Kerr modes with pair hopping on an infinite chain

The a are boson annihilation operators, with no limit on the numbers n = a†a. H is the sum of h over all shifts of the site numbers. Enclose the ground-state energy per site, e₀, for
  (a) h = a₁†a₁ + 4a₁†²a₁² − (12a₁ + a₂†²a₁² + h.c.)
  (b) h = a₁†a₁ + 5a₁†²a₁² − (8a₁ + 2a₂†²a₁² + h.c.)
  (c) h = 2a₁†a₁ + 4a₁†²a₁² − (8a₁ + a₂†²a₁² + h.c.)
  (d) h = −2a₁†a₁ + 3a₁†²a₁² − (4a₁ + a₂†²a₁² + h.c.)

Bounds are rounded outwards (lower ones down, upper ones up). Percentages come from the rounded numbers as printed.

(a) With |A|² = A†A, put each term that changes the n's into a square:
  |a₁² − a₂²|² = a₁†²a₁² + a₂†²a₂² − (a₂†²a₁² + h.c.)
  2|−3 + 2a₁|² = 18 + 8a₁†a₁ − (12a₁ + h.c.)
Since a†²a² = n(n − 1), what is left, up to shifts, is −18 and a function of each whole number n:
  2n₁(n₁ − 1) − 7n₁ ≥ −10, at n₁ = 2
The squares are nonnegative, so adding all this gives e₀ ≥ −28.

For an upper bound, take coherent states with α = (1.5) in every cell, which replace each a and a† by its α. Then ⟨h⟩ = 2.25 + 4·5.0625 − 24·1.5 − 2·5.0625 = −23.625.

Hence −28 ≤ e₀ ≤ −23.625, a gap of 19% of the trial energy's depth below the vacuum (at 0).

(b) Take
  2|a₁² − a₂²|² = 2a₁†²a₁² + 2a₂†²a₂² − (2a₂†²a₁² + h.c.)
  (8/15)|−5 + 3a₁|² = 40/3 + (24/5)a₁†a₁ − (8a₁ + h.c.)
What is left, up to shifts, is −40/3 and
  n₁(n₁ − 1) − (19/5)n₁ ≥ −28/5, at n₁ = 2
So e₀ ≥ −284/15 ≥ −18.9334.

For an upper bound, take coherent states with α = (1.5) in every cell. Then ⟨h⟩ = 2.25 + 5·5.0625 − 16·1.5 − 4·5.0625 = −16.6875.

Hence −18.9334 ≤ e₀ ≤ −16.6875, a gap of 13% of the trial energy's depth below the vacuum (at 0).

(c) Take
  |a₁² − a₂²|² = a₁†²a₁² + a₂†²a₂² − (a₂†²a₁² + h.c.)
  (2/3)|−4 + 3a₁|² = 32/3 + 6a₁†a₁ − (8a₁ + h.c.)
What is left, up to shifts, is −32/3 and
  2n₁(n₁ − 1) − 4n₁ ≥ −4, at n₁ = 1
So e₀ ≥ −44/3 ≥ −14.6667.

For an upper bound, take coherent states with α = (1.2) in every cell. Then ⟨h⟩ = 2·1.44 + 4·2.0736 − 16·1.2 − 2·2.0736 = −12.1728.

Hence −14.6667 ≤ e₀ ≤ −12.1728, a gap of 20% of the trial energy's depth below the vacuum (at 0).

(d) Take
  |a₁² − a₂²|² = a₁†²a₁² + a₂†²a₂² − (a₂†²a₁² + h.c.)
  (4/15)|−5 + 3a₁|² = 20/3 + (12/5)a₁†a₁ − (4a₁ + h.c.)
What is left, up to shifts, is −20/3 and
  n₁(n₁ − 1) − (22/5)n₁ ≥ −36/5, at n₁ = 3
So e₀ ≥ −208/15 ≥ −13.8667.

For an upper bound, take coherent states with α = (1.5) in every cell. Then ⟨h⟩ = −2·2.25 + 3·5.0625 − 8·1.5 − 2·5.0625 = −11.4375.

Hence −13.8667 ≤ e₀ ≤ −11.4375, a gap of 21% of the trial energy's depth below the vacuum (at 0).